10 repelling beads joined by 18 springs

Classical beads a to j move in a plane. Each of the springs ab, ag, ah, aj, bc, bd, cd, ch, ci, de, dj, ef, ei, fg, fi, fj, gh, hi has the energy r²/2, and each of the 45 pairs of beads adds 1/r, r being their distance. Springs can cross. Enclose the lowest energy E₀.

Bounds are rounded outwards (lower ones down, upper ones up), the best c down, and energies in other dimensions up. Unless stated otherwise, gaps come from the printed bounds.

For any w > 0, 1/r ≥ m(w) − wr²/2 with m = (3/2)w^(1/3), and equality at w = 1/r³. Giving each pair a weight w leaves Σ m(w) plus a quadratic form in the positions, with the matrix Ω = L − L(w), where L is the springs' graph Laplacian and L(w) that of the weights. So Ω ⪰ 0 proves E₀ ≥ Σ m(w).

Equal weights. The degrees are 4, 3, 4, 4, 3, 4, 3, 4, 4, 3, and det(λ − L) = λ(λ³ − 12λ² + 44λ − 47)²(λ³ − 12λ² + 44λ − 50). Its lowest nonzero root, 1.8851, must cover the eigenvalue 10w of L(w), so w = 0.1885 (rounded down) and E₀ ≥ 38.70.

Paths. There are 18, 24, 3 pairs at graph distances D = 1, 2, 3. Try w = c/D³. By Cauchy–Schwarz a pair's r² is at most D times the sum of r² along a shortest path, so it loads each spring there by c/D², shared equally among such paths. The loads, divided by c, are
ab aj de dj fg fj: 1 + 3/4 + (4/5)/9 = 1.8389
ah cd ch ci fi hi: 1 + 3/4 + (1/5)/9 = 1.7722
ag bd ef: 1 + 2/4 + (4/5)/9 = 1.5889
bc ei gh: 1 + 2/4 + (1/5)/9 = 1.5222
Loads up to 1 keep Ω ⪰ 0, so c ≈ 0.5438. The unrounded c gives m ≈ 1.2244, 0.6122, 0.4081 and E₀ ≥ 37.95. Testing Ω directly allows c = 0.6831, for 40.95.

Free weights. E is convex in the Gram matrix of the beads, so its minimum in 9 dimensions is easy to find, and its unrounded distances give the best w, here rounded down.
pairs | D | r | w | m | r in 2D
ab de fg | 1 | 1.354 | 0.403 | 1.1080 | 1.42–1.62
ag bd ef | 1 | 1.203 | 0.574 | 1.2466 | 1.14–1.69
ah cd fi | 1 | 1.235 | 0.531 | 1.2147 | 0.81–1.13
aj dj fj | 1 | 1.299 | 0.455 | 1.1537 | 0.93–1.71
bc ei gh | 1 | 1.158 | 0.644 | 1.2953 | 0.89–1.35
ch ci hi | 1 | 1.241 | 0.523 | 1.2085 | 1.16–1.41
ac di fh | 2 | 1.688 | 0.207 | 0.8873 | 0.92–1.88
ad af df | 2 | 1.793 | 0.173 | 0.8358 | 2.05–2.36
ai cf dh | 2 | 2.023 | 0.12 | 0.7399 | 1.52–2.43
be bg eg | 2 | 2.397 | 0.0726 | 0.6258 | 2.48–2.97
bh ce gi | 2 | 1.797 | 0.172 | 0.8342 | 1.22–2.16
bi cg eh | 2 | 2.184 | 0.096 | 0.6868 | 2.12–2.49
bj ej gj | 2 | 1.750 | 0.186 | 0.8562 | 1.02–2.12
cj hj ij | 2 | 2.028 | 0.119 | 0.7378 | 0.93–1.78
ae bf dg | 3 | 2.434 | 0.0693 | 0.6161 | 2.64–3.05
Ω has the diagonal 1.295, 0.711, 1.065, 1.295, 0.711, 1.295, 0.711, 1.065, 1.065, 0.72, and exact elimination finds only the positive pivots 1.29, 0.435, 0.876, 0.430, 0.351, 0.684, 0.02, 0.01, 0.006. So E₀ ≥ 42.14. Weights of 14 digits (<0.01 s) give 42.16, and with the best of 150 descents in 2D,
42.16 ≤ E₀ ≤ 45.09.

Relative to the upper bound, the gap is 14% with equal weights, 16% with paths, 9.2% with the best c and 6.5% with free weights. The relaxed optimum spans 3 dimensions (numerically), with Σx² = 5.25, 5.25, 3.41 along its principal axes. The trial has Σx² = 8.45, 6.84. Of the gap, from unrounded values, 2.8% is the quadratic form Ω, and the tangents lose 97.2%, led by the rows of cj (25.3%), ah (12.4%) and ac (10.4%). The best energies found in 1D (59.86) and in 3D (42.17) obey the same bound.